24 free fermions in a polyomino of 16 squares

A · · · · · ·
B C D E · · ·
F G H I J K L
M N O P · · ·

A to P are unit squares. Spinless fermions fill the lowest 24 levels λₙ of the continuum −∇² in their union, which has hard walls. Bound each level and the total energy. How evenly do they spread?

Bounds are rounded outwards (lower ones down, upper ones up). Gaps and percentages come from the printed bounds.

With area 16, the Li–Yau bound on the sum is 2π×24²/16 ≥ 226.1. Cutting the region into rectangles, and freeing each side that isn't entirely wall, lowers every level. A rectangle's levels are π² times the sum of (half-waves/length)² along x and y:

piece | size | hard on | levels/π²
ABFM | 1×4 | left, bottom, top | (1/2)² + (1/4)² = 5/16; (1/2)² + (1/2)² = 1/2; (1/2)² + (3/4)² = 13/16; (1/2)² + 1 = 5/4; (1/2)² + (5/4)² = 29/16; too high: (3/2)² + (1/4)² = 37/16
CDEGHINOP | 3×3 | bottom, top | 0 + (1/3)² = 1/9; (1/3)² + (1/3)² = 2/9; 0 + (2/3)² = 4/9; (1/3)² + (2/3)² = 5/9; (2/3)² + (1/3)² = 5/9; (2/3)² + (2/3)² = 8/9; 0 + 1 = 1; (1/3)² + 1 = 10/9; 1 + (1/3)² = 10/9; (2/3)² + 1 = 13/9; 1 + (2/3)² = 13/9; 0 + (4/3)² = 16/9; (1/3)² + (4/3)² = 17/9; (4/3)² + (1/3)² = 17/9; 1 + 1 = 2; (2/3)² + (4/3)² = 20/9; (4/3)² + (2/3)² = 20/9; too high: 0 + (5/3)² = 25/9
JKL | 3×1 | right, bottom, top | (1/6)² + 1 = 37/36; (1/2)² + 1 = 5/4; (5/6)² + 1 = 61/36; too high: (7/6)² + 1 = 85/36

Hard partitions raise every level:

piece | size | levels/π²
A | 1×1 | 1 + 1 = 2; too high: 1 + 2² = 5
BCDEFGHIMNOP | 4×3 | (1/4)² + (1/3)² = 25/144; (1/2)² + (1/3)² = 13/36; (1/4)² + (2/3)² = 73/144; (3/4)² + (1/3)² = 97/144; (1/2)² + (2/3)² = 25/36; (3/4)² + (2/3)² = 145/144; (1/4)² + 1 = 17/16; 1 + (1/3)² = 10/9; (1/2)² + 1 = 5/4; 1 + (2/3)² = 13/9; (3/4)² + 1 = 25/16; (5/4)² + (1/3)² = 241/144; (1/4)² + (4/3)² = 265/144; 1 + 1 = 2; (5/4)² + (2/3)² = 289/144; (1/2)² + (4/3)² = 73/36; (3/4)² + (4/3)² = 337/144; (3/2)² + (1/3)² = 85/36; (5/4)² + 1 = 41/16; (3/2)² + (2/3)² = 97/36; too high: 1 + (4/3)² = 25/9
JKL | 3×1 | (1/3)² + 1 = 10/9; (2/3)² + 1 = 13/9; 1 + 1 = 2; too high: (4/3)² + 1 = 25/9

Crouzeix–Raviart levels μₙ on triangles of diameter at most h give 1/λₙ ≤ 1/μₙ + (0.1893h)² (Liu). This proves λ₂₇ ≥ 27.1, which lets the Lehmann–Goerisch method turn 26 piecewise polynomial Ritz functions into lower bounds. Level by level, there are four lower bounds and two upper ones:

n | ≥ cut | ≥ enclosing 7×4 box | ≥ Liu | ≥ Lehmann | ≤ Ritz | ≤ partitioned
1 | 1.09 | 0.81 | 1.66 | 1.6695 | 1.6696 | 1.72
2 | 2.19 | 1.42 | 3.35 | 3.3813 | 3.3814 | 3.57
3 | 3.08 | 2.42 | 4.92 | 4.9474 | 4.9475 | 5.01
4 | 4.38 | 2.66 | 6.11 | 6.1706 | 6.1707 | 6.65
5 | 4.93 | 3.27 | 6.62 | 6.6832 | 6.6833 | 6.86
6 | 5.48 | 3.83 | 9.25 | 9.3689 | 9.3690 | 9.94
7 | 5.48 | 4.28 | 9.61 | 9.7253 | 9.7254 | 10.49
8 | 8.01 | 5.65 | 10.30 | 10.3998 | 10.4000 | 10.97
9 | 8.77 | 5.69 | 10.84 | 10.9426 | 10.9427 | 10.97
10 | 9.86 | 5.75 | 11.40 | 11.5376 | 11.5377 | 12.34
11 | 10.14 | 6.35 | 12.86 | 13.0238 | 13.0240 | 14.26
12 | 10.96 | 7.36 | 13.27 | 13.4430 | 13.4431 | 14.26
13 | 10.96 | 7.50 | 14.28 | 14.4970 | 14.4972 | 15.43
14 | 12.33 | 7.86 | 14.99 | 15.2189 | 15.2191 | 16.52
15 | 12.33 | 8.77 | 15.97 | 16.2211 | 16.2213 | 18.17
16 | 14.25 | 9.71 | 17.73 | 18.0178 | 18.0182 | 19.74
17 | 14.25 | 10.07 | 17.93 | 18.1733 | 18.1742 | 19.74
18 | 16.72 | 10.48 | 19.26 | 19.6323 | 19.6330 | 19.74
19 | 17.54 | 10.58 | 19.35 | 19.7391 | 19.7393 | 19.81
20 | 17.88 | 10.67 | 19.56 | 19.8958 | 19.8969 | 20.02
21 | 18.64 | 11.68 | 21.34 | 21.7806 | 21.7826 | 23.10
22 | 18.64 | 12.33 | 22.11 | 22.5895 | 22.5918 | 23.31
23 | 19.73 | 12.80 | 23.92 | 24.4308 | 24.4377 | 25.30
24 | 21.93 | 13.09 | 24.99 | 25.5862 | 25.5965 | 26.60

Below, bracketing sums the cut and partitioned columns, and the finer Liu row and the last row sum theirs. The other rows are separate runs. Rows with a polynomial degree use Lehmann–Goerisch and Ritz, on meshes that are plain or graded towards the re-entrant corners. Liu's totals are compared with the last upper bound.

method | size | total ≥ | total ≤ | gap/upper | time
bracketing | 3 and 3 pieces | 269 | 355 | 24% | –
Liu, h = 0.50 | 362 edges | 268.5 | – | 20% | 0.1 s
Liu, h = 0.13 | 6056 edges | 331.6 | – | 1.6% | 1.3 s
degree 2 | 107 functions | no bound, as Ritz value 26 is 31.25 | 369.2 | – | 10 ms
degree 3 | 256 functions | 307 | 340 | 9.7% | 60 ms
degree 3, graded | 562 functions | 316 | 339 | 6.8% | 0.1 s
degree 5, graded | 2486 functions | 337.075 | 337.103 | 0.0083% | 0.4 s

A uniform gas would have 1.50 particles per unit area. The trial determinant has these densities, uncertified:

1.01    ·    ·    ·    ·    ·    ·
1.53 1.60 1.57 1.24    ·    ·    ·
1.63 2.07 2.04 1.94 1.34 1.32 1.07
1.22 1.54 1.58 1.30    ·    ·    ·